Moment hierarchy for the spin-1 Heisenberg model on a modulated checkerboard lattice, J = (−1, 1, 0.6)

Spins 1 sit on an infinite checkerboard lattice with a periodic pattern of couplings. Its 2D cell has four sites (A1 to A4), and A4(−1,1) is A4 shifted by (−1,1) cells. Each cell's twelve bonds form three symmetry classes:
class 1, J₁ = −1: A1–A3, A2–A4(−1,1) (making dimers)
class 2, J₂ = 1: A1–A2, A1–A2(0,−1), A1–A4, A1–A4(−1,0), A2–A3, A2–A3(−1,0), A3–A4, A3–A4(0,1) (making a connected net)
class 3, J₃ = 0.6: A1–A3(−1,−1), A2–A4 (making dimers)
H = Σ J Sᵢ·Sⱼ counts each bond once, with ħ = 1. Bound the ground-state energy per site, e.

Bounds and proved ranges are rounded outwards (lower ends down, upper ends up), and a tiny safety margin can shift even round values. Gaps and percentages come from the printed numbers.

Let c₁, c₂, c₃ be the means of ⟨S·S⟩ over each class. Then e = −0.5 c₁ + 2c₂ + 0.3 c₃. Squares give a first bound. Their four-spin terms cancel by S×S = iS, and an unbonded pair is given its extreme S·S.
Let S be A1's spin, and L₁ the spin of A3, L₂ the sum over A2, A2(0,−1), A4, A4(−1,0) and L₃ the spin of A3(−1,−1). For U = −5.2 S + 0.4 L₁ − L₂ − 0.4 L₃ + iS×(−0.4 L₁ + L₂ + 0.4 L₃) and V = 5.2 + S·(−0.4 L₁ + L₂ + 0.4 L₃),
  0 ≤ U†·U + V² = 81.12 − 12.96 S·L₁ + 28.2 S·L₂ + 12S·L₃ + 0.48 L₁² − 2.4 L₁·L₂ − 0.96 L₁·L₃ + 3L₂² + 2.4 L₂·L₃ + 0.48 L₃².
On average S·L₁ = c₁, S·L₂ = 4c₂, S·L₃ = c₃, L₁² = 2, L₁·L₂ ≥ −4 + 2c₂, L₁·L₃ ≥ −2, L₂² ≤ 16 + 2c₁ + 2c₃, L₂·L₃ ≤ 2 + 2c₂ and L₃² = 2, so −6.96 c₁ + 112.8 c₂ + 18c₃ ≥ −147.36.
Multiplying by 0.01773 gives e ≥ −2.6127 + R, with the remainder R = −0.3766 c₁ + 0.00006 c₂ − 0.01914 c₃ (rounded away from zero). Since c₁ ≤ 1, c₂ ≥ −2 and c₃ ≤ 1, R ≥ −0.39586. So e ≥ −3.0086.

Any state bounds e from above. These repeat a unit along the given cell vectors, perhaps with commuting or disjoint gates on top, so that interval arithmetic can evaluate them on the infinite lattice.
optimized unit | repeated by | e ≤
four unentangled spins | (1,0) (0,1) | −2.2 + 10⁻⁶
four spins with 12 commuting gates exp(−iθSᶻSᶻ), one a bond, in local axes | (1,0) (0,1) | −2.4522
two 10-site clusters | (2,−1) (1,2) | −2.3843
two 10-site clusters joined by six 3-site gates | (2,−3) (1,1) | −2.4693

The matrix ⟨P†Q⟩ over any list of operators is positive semidefinite in every state. A ground state averaged over symmetries keeps its energy, so entries can be equated under translations and 8 point operations, and many vanish or coincide by spin symmetries and time reversal. Optimizing over the remaining entries, or moments, is a semidefinite program, whose dual certificate is verified in interval arithmetic. The list is centred on A1, with 1 included, and reach is the sum of an operator's sites' distances from the centre, in bonds. For example, with A1, A3, A2 as sites 0 to 2, the matrix's real part, summed over components, includes
P \ Q | S₀ | S₁ | S₂ | iS₀×S₁ | iS₀×S₂
S₀ | 2 | c₁ | c₂ | −c₁ | −c₂
S₁ | c₁ | 2 | c₂ | c₁ | 0
S₂ | c₂ | c₂ | 2 | 0 | c₂
iS₀×S₁ | −c₁ | c₁ | 0 | 4 − c₁ − ⟨(S₀·S₁)²⟩ | 2c₂ − Re⟨(S₀·S₁)(S₀·S₂)⟩
iS₀×S₂ | −c₂ | 0 | c₂ | 2c₂ − Re⟨(S₀·S₁)(S₀·S₂)⟩ | 4 − c₂ − ⟨(S₀·S₂)²⟩

rung | operators added (how many) | moments | e ≥ | relative gap to −2.4693 | uncertified c₁, c₂, c₃ | seconds
1 | Sᵢ to reach 1 (7) | 8 | −4.4001 | 78% | 2.00, −2.00, 2.00 | <0.1
2 | Sᵢ to reach 3 (47) | 56 | −4.4001 | 78% | 2.00, −2.00, 2.00 | <0.1
3 | Sᵢ·Sⱼ on bonds to reach 4 (52) | 207 | −4.4001 | 78% | 2.00, −2.00, 2.00 | <0.1
4 | Sᵢ×Sⱼ on bonds to reach 3 (30) | 360 | −2.5998 | 5.3% | 0.95, −1.20, 0.89 | 0.2
5 | rank-2 SᵢSⱼ on bonds to reach 3 (30) | 360 | −2.5997 | 5.3% | 0.95, −1.20, 0.89 | 0.1
6 | products of spins two steps apart to reach 2 (75) | 950 | −2.5627 | 3.8% | 0.93, −1.18, 0.87 | 0.6
7 | three-spin products to reach 2 (60) | 1354 | −2.5574 | 3.6% | 0.93, −1.18, 0.88 | 1
8 | Sᵢ to reach 5 (119); Sᵢ·Sⱼ on bonds to reach 5 (86); Sᵢ×Sⱼ on bonds to reach 4 (52); rank-2 SᵢSⱼ on bonds to reach 4 (52); products of spins two steps apart to reach 3 (207) | 4438 | −2.5473 | 3.2% | 0.93, −1.17, 0.86 | 27
Rank 2 is the symmetric traceless part of the tensor product, and pairs two steps apart get all three products. Three-spin products live on connected triples, as Sᵢ(Sⱼ·Sₖ) and Sᵢ·(Sⱼ×Sₖ). The levels of a bond require −c₁ ≥ −1, but rungs 1, 2 and 3 have −2.00, −2.00 and −2.00. Rung 4 has −0.95.

Starting from rung 7's −2.5574, each group of operators is either dropped or extended by one shell, and the extensions' gains were used to choose rung 8:
operators | e ≥ if dropped | next reach (how many) | moments | e ≥ if extended
Sᵢ | −2.5965 | 4 (79) | 1938 | −2.5529
Sᵢ·Sⱼ on bonds | −2.5663 | 5 (86) | 1638 | −2.5571
Sᵢ×Sⱼ on bonds | −2.6275 | 4 (52) | 1702 | −2.5561
rank-2 SᵢSⱼ on bonds | −2.5574 | 4 (52) | 1702 | −2.5574
products of spins two steps apart | −2.5728 | 3 (207) | 2454 | −2.5548
three-spin products | −2.5627 | 3 (140) | 2751 | −2.5540
Dropping Sᵢ×Sⱼ on bonds costs most, 0.0701 or 80% of that rung's gap. Of the extensions that were run, that of Sᵢ gains most, 0.0045 or 5.1% of that rung's gap.

Rung 8 raises the −3.0086 worked out above to −2.5473, with a separate certificate that isn't printed. So −2.5473 ≤ e ≤ −2.4693, which is 0.2693 to 0.3473 below the unentangled state's −2.2. Minimizing and maximizing a mean under rung 7 and e ≤ −2.4693 bounds it too.
symmetry-averaged mean | rung 8, uncertified | best trial state | proved range
c₁ | 0.933 | 0.917 | 0.776 to 0.998
c₂ | −1.169 | −1.141 | −1.183 to −1.056
c₃ | 0.861 | 0.904 | 0.377 to 0.991
S·S on A1–A3(−1,0) (2 steps) | 0.899 | not run | 0.658 to 0.989
S·S on A1–A1(1,0) (2 steps) | 0.850 | not run | 0.552 to 0.983
S·S on A1–A1(1,−1) (3 steps) | 0.788 | not run | ≥ 0.171
S·S on A1–A2(0,1) (3 steps) | −0.800 | not run | not run
S·S on A1–A1(2,0) (4 steps) | 0.784 | not run | not run

At other values of J₂, rung 7 and a state with commuting gates, its repeating unit and angles chosen afresh for each row, give these bounds, beside the rung's uncertified means:
J₂ | e ≥ | e ≤ | relative gap | c₁ | c₂ | c₃ | S·S on A1–A3(−1,0)
0.25 | −1.0469 | −0.9564 | 9.5% | 0.95 | −0.47 | −1.12 | 0.15
0.5 | −1.4176 | −1.3203 | 7.4% | 0.95 | −0.97 | 0.11 | 0.59
0.75 | −1.9710 | −1.8861 | 4.5% | 0.94 | −1.17 | 0.83 | 0.89
1.25 | −3.1464 | −3.0183 | 4.2% | 0.93 | −1.18 | 0.89 | 0.91
1.5 | −3.7362 | −3.5844 | 4.2% | 0.93 | −1.18 | 0.89 | 0.91
2 | −4.9171 | −4.7168 | 4.2% | 0.92 | −1.18 | 0.90 | 0.91